XY network of six spins with a staggered mode

With Pauli matrices X, Y, Z, and no cut-off on the quanta, whose energy is the unit,
H = h + a†a + gV(a + a†), g = 0.4,
h = −0.25(X₁X₂ + Y₁Y₂ + X₁X₃ + Y₁Y₃ + X₂X₃ + Y₂Y₃ + X₂X₆ + Y₂Y₆ + X₃X₄ + Y₃Y₄ + X₃X₅ + Y₃Y₅ + X₄X₅ + Y₄Y₅ + X₅X₆ + Y₅Y₆),
V = Z₁ − Z₂ − Z₃ + Z₄ + Z₅ + Z₆.
Enclose the lowest energy E.

Bounds are rounded outwards (lower ones down, upper ones up). Gaps come from the printed numbers.

h has the lowest level −2.506. With |A|² = A†A, dropping |a + gV|² leaves h − 0.16V² ≥ −6.029, where
V² = 6 − 2(Z₁Z₂ + Z₁Z₃ − Z₁Z₄ − Z₁Z₅ − Z₁Z₆ − Z₂Z₃ + Z₂Z₄ + Z₂Z₅ + Z₂Z₆ + Z₃Z₄ + Z₃Z₅ + Z₃Z₆ − Z₄Z₅ − Z₄Z₆ − Z₅Z₆).
The bound ignores the commutators
C = [h, V] = −i(X₁Y₂ − Y₁X₂ + X₁Y₃ − Y₁X₃ − X₂Y₆ + Y₂X₆ − X₃Y₄ + Y₃X₄ − X₃Y₅ + Y₃X₅),
D = [V, C] = 4(X₁X₂ + Y₁Y₂ + X₁X₃ + Y₁Y₃ + X₂X₆ + Y₂Y₆ + X₃X₄ + Y₃Y₄ + X₃X₅ + Y₃Y₅),
C†C = 10 − 2(Z₁Z₂ + Z₁Z₃ − X₁X₄ − Y₁Y₄ − X₁X₅ − Y₁Y₅ − X₁X₆ − Y₁Y₆ − X₂X₃ − Y₂Y₃ + Z₂Z₆ + Z₃Z₄ + Z₃Z₅ − X₄X₅ − Y₄Y₅) − 2(X₁Y₂X₃Y₄ − X₁Y₂Y₃X₄ − Y₁X₂X₃Y₄ + Y₁X₂Y₃X₄ + X₁Y₂X₃Y₅ − X₁Y₂Y₃X₅ − Y₁X₂X₃Y₅ + Y₁X₂Y₃X₅ + X₁X₂Y₃Y₆ − X₁Y₂Y₃X₆ − Y₁X₂X₃Y₆ + Y₁Y₂X₃X₆ − X₂X₃Y₄Y₆ + X₂Y₃X₄Y₆ + Y₂X₃Y₄X₆ − Y₂Y₃X₄X₆ − X₂X₃Y₅Y₆ + X₂Y₃X₅Y₆ + Y₂X₃Y₅X₆ − Y₂Y₃X₅X₆).

Eigenstates have ⟨[H, Va]⟩ = ⟨(C − V)a − gV²⟩ = 0. Adding cg times this and its adjoint turns the square into |a + g(1 − c)V − gcC|², and leaves h − g²[(1 + c²)V² − c(1 − c)D + c²C†C]. Its lowest level, a lower bound on E for any c, is at least −6.006 at c = 0.02, −5.998 at 0.03, −5.989 at 0.05, −6.007 at 0.1 and −6.081 at 0.15 (near the best of eleven values tried, 20 ms in all). For c = 0.05 the operator is
h − 0.1604V² + 0.0076D − 0.0004C†C = −0.9664 − 0.2196(X₁X₂ + Y₁Y₂ + X₁X₃ + Y₁Y₃ + X₂X₆ + Y₂Y₆ + X₃X₄ + Y₃Y₄ + X₃X₅ + Y₃Y₅) + 0.3216(Z₁Z₂ + Z₁Z₃ + Z₂Z₆ + Z₃Z₄ + Z₃Z₅) − 0.0008(X₁X₄ + Y₁Y₄ + X₁X₅ + Y₁Y₅ + X₁X₆ + Y₁Y₆) − 0.3208(Z₁Z₄ + Z₁Z₅ + Z₁Z₆ + Z₂Z₃ − Z₂Z₄ − Z₂Z₅ − Z₃Z₆ + Z₄Z₅ + Z₄Z₆ + Z₅Z₆) − 0.2508(X₂X₃ + Y₂Y₃ + X₄X₅ + Y₄Y₅) − 0.25(X₅X₆ + Y₅Y₆) + 0.0008(X₁Y₂X₃Y₄ − X₁Y₂Y₃X₄ − Y₁X₂X₃Y₄ + Y₁X₂Y₃X₄ + X₁Y₂X₃Y₅ − X₁Y₂Y₃X₅ − Y₁X₂X₃Y₅ + Y₁X₂Y₃X₅ + X₁X₂Y₃Y₆ − X₁Y₂Y₃X₆ − Y₁X₂X₃Y₆ + Y₁Y₂X₃X₆ − X₂X₃Y₄Y₆ + X₂Y₃X₄Y₆ + Y₂X₃Y₄X₆ − Y₂Y₃X₄X₆ − X₂X₃Y₅Y₆ + X₂Y₃X₅Y₆ + Y₂X₃Y₅X₆ − Y₂Y₃X₅X₆).

The adiabatic bound works with the coordinate q = (a + a†)/2 instead. The zero-point energy of an oscillator of frequency κ gives a†a ≥ (1 − κ²)q² − (1 − κ)/2, and what is left can be minimized at each q. The lowest level of h + 0.8qV is concave in q, so it lies above its chords, and its slope is at most 4.8 in size. At q = 0, ±0.4, …, ±2.8 it is at least −2.507, −2.966, −4.386, −6.116, −7.942, −9.807, −11.691, −13.586. With κ = 0.05 the worst piece is −0.387 − 4.71q + 0.9975q² − 0.475, at q ≈ 2.361, so E ≥ −6.422. A finer and wider grid gives −6.422 at κ = 0.05, and a coherent state at q = 2.4 gives E ≤ −5.930.

Ritz gives −2.892 with 1 quantum, −3.646 with 2, −4.765 with 4, −5.710 with 8 and −5.94017 with 16. From below, E ≥ x if every 64×64 pivot Fₙ = h + n − x − (n + 1)g²VFₙ₊₁⁻¹V is positive, where a completed square shows Fₙ ≥ n/2 for large n. With that and Ritz at 40 quanta, E is in [−5.9407810, −5.9407809] (0.2 s). Relative to the shift from h's level (≈ 3.43) the gaps are 2.6% (square), 1.4% (commutator) and 14% (adiabatic).

uncertified means | h | V² | D | C†C
lowest level at c = 0 | −0.57 | 34.14 | 8.49 | 19.15
at c = 0.05 | −0.49 | 34.56 | 7.47 | 19.38
Ritz state, with ⟨a†a⟩ ≈ 5.5 | −0.37 | 35.12 | 5.75 | 20.02

As g varies, with the lower bounds on the left:
g | square | commutator (c) | adiabatic (κ) | E | coherent state
0.1 | −2.576 | −2.548 (0.2) | −2.567 (0.88) | [−2.532, −2.531] | −2.506
0.2 | −2.807 | −2.690 (0.25) | −2.782 (0.45) | [−2.621, −2.620] | −2.506
0.3 | −3.762 | −3.685 (0.1) | −4.043 (0.1) | [−3.597, −3.596] | −3.562
0.4 | −6.029 | −5.989 (0.05) | −6.422 (0.05) | [−5.941, −5.940] | −5.930
0.6 | −13.073 | −13.057 (0.03) | −13.535 (0) | [−13.036, −13.035] | −13.026
0.8 | −23.103 | −23.094 (0.01) | −23.582 (0) | [−23.082, −23.081] | −23.079